Quantum bond vibrations in a C₁₀H₆ skeleton with one four-membered ring and two five-membered rings

In a Su–Schrieffer–Heeger model without Coulomb terms, 10 π electrons in all, each of spin ½, move on 10 carbon atoms, bonded along 1–2–3–4–1, 2–7–6–5–3, 5–10–9–8–6. The one-electron matrix h has −t on each of the 12 bonds, and each t is the coordinate of its own untruncated oscillator, with the potential (t − 1)²/κ and the quantum ω. In units of an unstrained bond's hopping, κ = 0.5 and ω = 0.05. Enclose the ground energy E, counted from the free oscillators' zero-point energy.

Bounds are rounded outwards (lower ones down, upper ones up), and both terms of a bond's energy are rounded so as to lower it. The tables' gaps come from the printed numbers.

At t = 1, det(x + h) = x¹⁰ − 12x⁸ + 46x⁶ − 4x⁵ − 63x⁴ + 14x³ + 22x² − 4x − 1. The occupied Hückel levels are −2.521, −1.841, −1.133, −0.811, −0.348, which before rounding give −13.309. A Lewis structure that doubles 1–4, 2–3, 5–10, 6–7, 8–9, at t = 1.5, gives E ≤ −5·2.5 = −12.5.

At any geometry the electrons' energy is at least −tr|X|, with X = h − μ, and tr|X| ≤ tr(A + XA⁻¹X)/2 for every matrix A > 0. That is quadratic in the t's, so H lies above a set of softened harmonic oscillators. For μ = 0 and a diagonal A, each atom adds −A/2. A bond gains −ct², with c the mean of 1/A on its two atoms, and its ground energy is −c/(1 − κc) + (ω/2)(√(1 − κc) − 1).
A = 2.1, as in McClelland's bound, gives E ≥ −10·1.05 − 12(0.625 + 0.0032) = −18.0384. Better, take A = 1.9 on the six atoms with two bonds and 2.3 on the four atoms with three bonds:
three bonds of type 2–2: c = 10/19, 1 − κc = 14/19, energy −0.7143 − 0.0036
six bonds of type 2–3: c = 210/437, 1 − κc = 332/437, energy −0.6326 − 0.0033
three bonds of type 3–3: c = 10/23, 1 − κc = 18/23, energy −0.5556 − 0.0029
So E ≥ −(6·1.9 + 4·2.3)/2 − 3·0.7179 − 6·0.6359 − 3·0.5585 = −17.9446.

From above, relaxing the bonds to t = 1 + κp, with p the bond order, moves the levels to −3.18, −2.35, −1.53, −1.04, −0.55, at an elastic cost of 2.007. From the unrounded levels, that determinant gives E ≤ −15.289, and mixing in states with one phonon and one electron–hole pair gives E ≤ −15.309 (20 ms). The unrounded levels' HOMO–LUMO gap goes from 0.497 to 0.832. The tables give upper minus lower bound relative to the upper bound's gain over Hückel, here 2.000. The choice A = |X|, with μ at the Fermi level, makes the inequality exact at one geometry. At the relaxed one its diagonal is 1.52, 1.88, 1.79, 1.57, 1.97, 1.97, 1.65, 1.61, 1.72, 1.62. The first two rows are worked above, and each later bound is a separate certificate with a full matrix A.
A | E ≥ | gap
a number | −18.0384 | 136%
by number of bonds | −17.9446 | 132%
|X| with every t ≈ 1.28 | no bound: the oscillators are unstable | undefined
|X| at the relaxed geometry | −15.376 | 3.4%
optimized (40 ms) | −15.375 | 3.3%

At the relaxed geometry the comparison potential touches the true one and is convex, so for classical nuclei that geometry is the global minimum (to 10⁻⁶ in energy). The optimized A leaves frequencies of 0.45, 0.60, 0.65, 0.67, 0.69, 0.71, 0.72, 0.77, 0.82, 0.84, 0.87, 0.89 times ω. Against the determinant it loses 0.086, 1.8% of that in the potential's minimum and 98.2% in zero-point energy, while the phonon admixture gains 0.020. Uncertified:
bonds | Hückel p | relaxed t | mean t in the lower bound
1–2 | 0.53 | 1.26 | 1.25
1–4 | 0.59 | 1.32 | 1.32
2–3 | 0.21 | 1.07 | 1.08
2–7 | 0.75 | 1.39 | 1.38
3–4 | 0.58 | 1.28 | 1.28
3–5 | 0.62 | 1.33 | 1.33
5–6 | 0.44 | 1.20 | 1.20
5–10 | 0.51 | 1.24 | 1.24
6–7 | 0.49 | 1.23 | 1.23
6–8 | 0.65 | 1.35 | 1.34
8–9 | 0.59 | 1.27 | 1.28
9–10 | 0.72 | 1.37 | 1.37

one change | range of relaxed t | E ≥, relaxed A | E ≥, optimized A | E ≤ | gap
ω = 0.03 | as above | −15.342 | −15.341 | −15.301 | 2.0%
ω = 0.3 | as above | −15.807 | −15.762 | −15.389 | 18%
ω = 0.5 | as above | −16.152 | −16.041 | −15.440 | 28%
ω = 1 | as above | −17.014 | −16.672 | −15.539 | 51%
κ = 0.1 | 1.02 to 1.08 | −13.722 | −13.722 | −13.706 | 4.0%
κ = 0.2 | 1.04 to 1.15 | −14.134 | −14.134 | −14.104 | 3.8%
κ = 0.3 | 1.05 to 1.23 | −14.547 | −14.547 | −14.504 | 3.6%
κ = 1.2 | 1.16 to 2.04 | unstable | −18.347 | −18.206 | 2.9%
κ = 1.5 | 1.22 to 2.34 | unstable | −19.676 | −19.506 | 2.7%